Bounds on ground-state correlations in the spinless t–V model on the plaquette ladder at n = 3/8

Spinless fermions move on an infinite one-dimensional lattice with sites A, B, C and D in each cell. Each cell's bonds, with the far end's cell offset in brackets, are of three types:
  α (in plaquettes): A–B, C–D, with t = 1, V = −1
  β (in plaquettes): A–C, B–D, with t = 1, V = −1
  γ (between plaquettes): B–A(1), D–C(1), with t = 0.3, V = −0.3
Each site has three bonds.

  H = Σ_bonds [−t T_ij + V n_i n_j],

with T_ij = c†_i c_j + h.c. and n_i = c†_i c_i. There are n = 3/8 fermions per site, or 3/2 per cell, and e is the ground-state energy per site. What can be proved about ⟨n(A0) n(C0)⟩ and ⟨T(A0,B0)⟩ and about other local means, in any ground state averaged over the translations and point symmetries of H? Sites are named by position, so B1 is site B of cell 1.

Bounds and proved ranges are rounded outwards (lower ends down, upper ends up), and a tiny safety margin can shift even round values. Percentages and ratios come from the printed numbers.

The state's expectation values (moments) have the given density, and obey four more kinds of constraint. Minimizing and maximizing a mean over all symmetric moments that do so is a semidefinite program, whose dual certifies the range.

Positivity: ⟨O†O⟩ ≥ 0 for every O on one bond, and for all linear combinations of the following. Operators are taken from windows: those of radius 0 to 6, counted in bonds, around the sites B0 A1 hold 2, 6, 10, 14, 18, 22 and 26 sites. The largest supplies c_i. That of radius 4 supplies n_i; c†_i c_j; c_i c_j; ñ_i c_j. Here a pair i, j is a bond; ñ_i = n_i − ½. Adjoints are included. Positivity is also imposed for all O on the sites A0 B0 C0 D0 A1 C1. These involve 665 moments and give e ≥ −0.67007.

Energy: a ground state lies below every trial state. Uncorrelated sites, filled at random, have energy −207/1280. A Hartree–Fock state in a quadrupled cell (densities that differ by up to 0.48 on equivalent sites) gives e ≤ −0.65521. Matrix-product states of bond dimension 16, 40 and 100 give e ≤ −0.66090, −0.66112 and −0.66114. So the moments' energy is held below −0.66114.

Stationarity: ⟨[H, O]⟩ = 0 for every number-conserving O. A search among O of low degree gave 17 independent equations with no new moments, raising the bound to −0.66987.

Stability: the state is a ground state of H − μN for some chemical potential μ, so ⟨O†[H − μN, O]⟩ ≥ 0. This is imposed for linear combinations of one-site operators from the window of radius 4. Since μ is unknown, they have to conserve N. For Hermitian O it is the sum rule ⟨[O, [H, O]]⟩ ≥ 0:
  O = n(A1) gives ⟨T(A1,B1)⟩ + ⟨T(A1,C1)⟩ + 0.3⟨T(B0,A1)⟩ ≥ 0.

The table has the proved ranges as constraints are added, and then as some are weakened again.
constraints | ⟨n(A0) n(C0)⟩ | ⟨T(A0,B0)⟩ | seconds
single bonds and energy | 0.000 to 0.376 | −0.019 to 0.751 | <0.1
positivity and energy | 0.080 to 0.151 | 0.389 to 0.578 | 4
+ stationarity | 0.080 to 0.143 | 0.396 to 0.573 | 3
+ stability | 0.080 to 0.143 | 0.396 to 0.573 | 3
all four, with the mean-field ceiling −0.65521 | 0.066 to 0.152 | 0.368 to 0.605 | 4
no energy ceiling | 0.000 to 0.376 | −0.001 to 0.734 | 3
no energy ceiling and no stability | 0.000 to 0.376 | −0.735 to 0.734 | 3
For ⟨n(A0) n(C0)⟩, stationarity narrows the range by 11%. With no ceiling it is 6.0 times as wide. For ⟨T(A0,B0)⟩, stationarity narrows the range by 6.3%. With no ceiling it is 4.2 times as wide, and there stability cuts 50% of the range.

With all constraints, the proved ranges are these, beside uncertified values.
mean | bonds apart | proved range | best trial state | mean field
⟨T(A0,B0)⟩ | 1 | 0.396 to 0.573 | 0.485 | 0.487
⟨T(B0,A1)⟩ | 1 | 0.073 to 0.342 | 0.193 | 0.149
⟨T(A0,C0)⟩ | 1 | 0.393 to 0.582 | 0.499 | 0.500
⟨T(A0,D0)⟩ | 2 | 0.179 to 0.280 | 0.240 | 0.241
⟨T(B0,C1)⟩ | 2 | −0.044 to 0.156 | 0.051 | 0.046
⟨T(A0,A1)⟩ | 2 | −0.100 to 0.109 | 0.0004 | 0.001
⟨n(A0) n(C0)⟩ | 1 | 0.080 to 0.143 | 0.117 | 0.119
⟨n(A0) n(B0)⟩ | 1 | 0.082 to 0.144 | 0.122 | 0.122
⟨n(B0) n(A1)⟩ | 1 | 0.102 to 0.201 | 0.139 | 0.126
⟨n(B0) n(C1)⟩ | 2 | 0.106 to 0.192 | 0.138 | 0.131
⟨n(A0) n(A1)⟩ | 2 | 0.101 to 0.200 | 0.139 | 0.128
⟨n(A0) n(D0)⟩ | 2 | 0.112 to 0.140 | 0.123 | 0.126

The ranges prove, for instance, ⟨T(A0,B0)⟩ > ⟨T(B0,A1)⟩ and ⟨T(A0,C0)⟩ > ⟨T(B0,A1)⟩. They exclude none of the mean-field values. The energy itself is known to 1.7% of the 0.49942 gained over the uncorrelated sites: −0.66987 ≤ e ≤ −0.66114.